Bounds on the spread of a π₃ hole in 3-methylindole

3-Methylindole, C₉H₉N, has the SMILES Cc1c[nH]c2ccccc12, whose order numbers its heavy atoms. Its heavy atoms are held planar, with these (x, y, z) in Å and their images under x → −x: C1 (0, −1.27, −2.45), C2 (0, −0.14, −1.47), C3 (0, 1.20, −1.75), N4 (0, 1.94, −0.58), C5 (0, 1.07, 0.50), C6 (0, 1.32, 1.87), C7 (0, 0.22, 2.73), C8 (0, −1.09, 2.23), C9 (0, −1.34, 0.86), C10 (0, −0.25, −0.03), H on C1 (0.88, −1.92, −2.33), H on C1 (0, −0.90, −3.49). The other hydrogens lie on the outer bisectors, with C–H = 1.09 Å and N–H = 1.01 Å. π means odd in x. Ĥ is the Coulomb Hamiltonian of 8 of its 12 valence π electrons (62 electrons in all are frozen) in 8 orbitals: π₃² π₄² π₅² π₆² of Hartree–Fock (RHF) in 6-31G, and the lowest 4 of the 5 virtual π combinations closest to the STO-3G space. Its rounded integrals define a finite-basis problem, not the continuum one. Energies are in eV, with totals counted from E(RHF) = −400.356 Eh. The Fock levels are π₃ −12.53 (22% on C8), π₄ −10.08, π₅ −8.11 (28% on C8), π₆ −7.43 (22% on C2), π₇ 5.73 (23% on C9), π₈ 7.10 (31% each on C5 and C8), π₉ 9.09 (31% on C2) and π₁₀ 12.98 (20% on C10). Percentages are uncertified weights of orbitals on atoms and, below, of vectors in excitations i → a of the RHF determinant (only the largest are listed).

ψ is the lowest of 1764 ¹A′ states (in Cs). An electron is suddenly removed from π₃. Bound the probability F(t) that the ion is left less than t above ψ, from k Lanczos steps on the normalized hole state. Their diagonal and off-diagonal elements a_k and b_k are fixed by its first 2k energy moments (ψ comes from an untimed, verified diagonalization). Bounds are rounded outwards. Widths are taken from the printed bounds; other table entries, intermediate steps and diagnostics use unrounded values.

The π₃ spin orbital has occupation 0.9847, and its hole spreads over 2352 ²A″ states with mean a₁ = 12.832, against Koopmans' 12.53. The variance, b₁² = 2.847², is 20% π₅ π₆ → π₇, 13% π₅² → π₈ and 7.9% π₄ π₅ → π₉. By Cantelli, F(9) ≤ 2.847²/(2.847² + 3.832²) ≈ 0.356 and F(21) ≥ 8.168²/(2.847² + 8.168²) ≈ 0.891.

With a₂ = 19.171 and b₂ = 5.897, the orthonormal polynomials at t = 15 are p₁ = 2.168/2.847 = 0.7615 and p₂ = (−4.171×0.7615 − 2.847)/5.897 = −1.0214. So a line at 15 can hold at most 1/(1 + 0.7615² + 1.0214²) ≈ 0.382. It does so when the Lanczos matrix is extended to 3×3 with the diagonal element 15 − 5.897×0.7615/(−1.0214) ≈ 19.4, which gives the rounded weights 0.5933 at 10.9, 0.3812 at 15 and 0.0254 at 25.5. By the Chebyshev–Markov–Stieltjes inequalities, its weight below t, without and with that line, encloses the true one: F(15) is in [0.593, 0.975]. No gap is needed.

The chain goes on with (a, b) = (28.4, 7.4), (34.1, 12.2), …, and 32 steps take 100 ms. The table bounds F(t), and its last row the most that any cell of a fine partition of the energy axis can hold:
t | k = 1 | k = 2 | k = 4 | k = 8 | k = 16 | k = 32
9 | [0, 0.356] | [0, 0.162] | [0, 0.016] | [0, 0.003] | [0, 0.001] | [0, 0.001]
11 | [0, 0.708] | [0, 0.633] | [0, 0.467] | [0, 0.312] | [0, 0.045] | [0, 0.003]
12 | [0, 0.922] | [0.002, 0.911] | [0.325, 0.803] | [0.538, 0.770] | [0.714, 0.745] | [0.735, 0.738]
13 | [0.003, 1] | [0.180, 0.951] | [0.614, 0.821] | [0.684, 0.785] | [0.732, 0.751] | [0.736, 0.743]
14 | [0.143, 1] | [0.431, 0.965] | [0.686, 0.846] | [0.715, 0.809] | [0.736, 0.768] | [0.739, 0.754]
15 | [0.366, 1] | [0.593, 0.975] | [0.716, 0.886] | [0.729, 0.852] | [0.739, 0.812] | [0.744, 0.795]
17 | [0.681, 1] | [0.752, 0.992] | [0.758, 0.989] | [0.771, 0.983] | [0.804, 0.969] | [0.828, 0.956]
21 | [0.891, 1] | [0.893, 1] | [0.954, 0.997] | [0.963, 0.996] | [0.972, 0.993] | [0.977, 0.990]
any one line | ≤ 1 | ≤ 0.92 | ≤ 0.78 | ≤ 0.75 | ≤ 0.75 | ≤ 0.74

Diagonalization (uncertified) finds the main lines 0.74 at 11.32 (69% π₃ hole), 0.031 at 16.25 (34% π₅ π₆ → π₉), 0.047 at 16.47 (19% π₄ π₅ → π₇) and 0.034 at 16.95 (17% π₄ π₅ → π₇). The widest interval left, at t = 17, is 0.05 eV from the line at 16.95. By k = 32, at least 26% of the π₃ hole is provably outside its strongest line.

For each hole, the same bounds on F at a window's two ends bound the weight in it:
hole | occupation | a₁ | b₁ | k | heaviest Ritz line | window | weight in it
π₃ | 0.985 | 12.83 | 2.85 | 32 | 0.736 at 11.32 | 9 to 13 | [0.736, 0.742]
π₄ | 0.977 | 10.52 | 2.59 | 32 | 0.908 at 9.78 | 8 to 12 | [0.908, 0.910]
π₅ | 0.969 | 8.70 | 2.84 | 32 | 0.933 at 8.04 | 6 to 10 | [0.940, 0.941]
π₆ | 0.964 | 8.09 | 2.73 | 32 | 0.942 at 7.49 | 5 to 9 | [0.948, 0.949]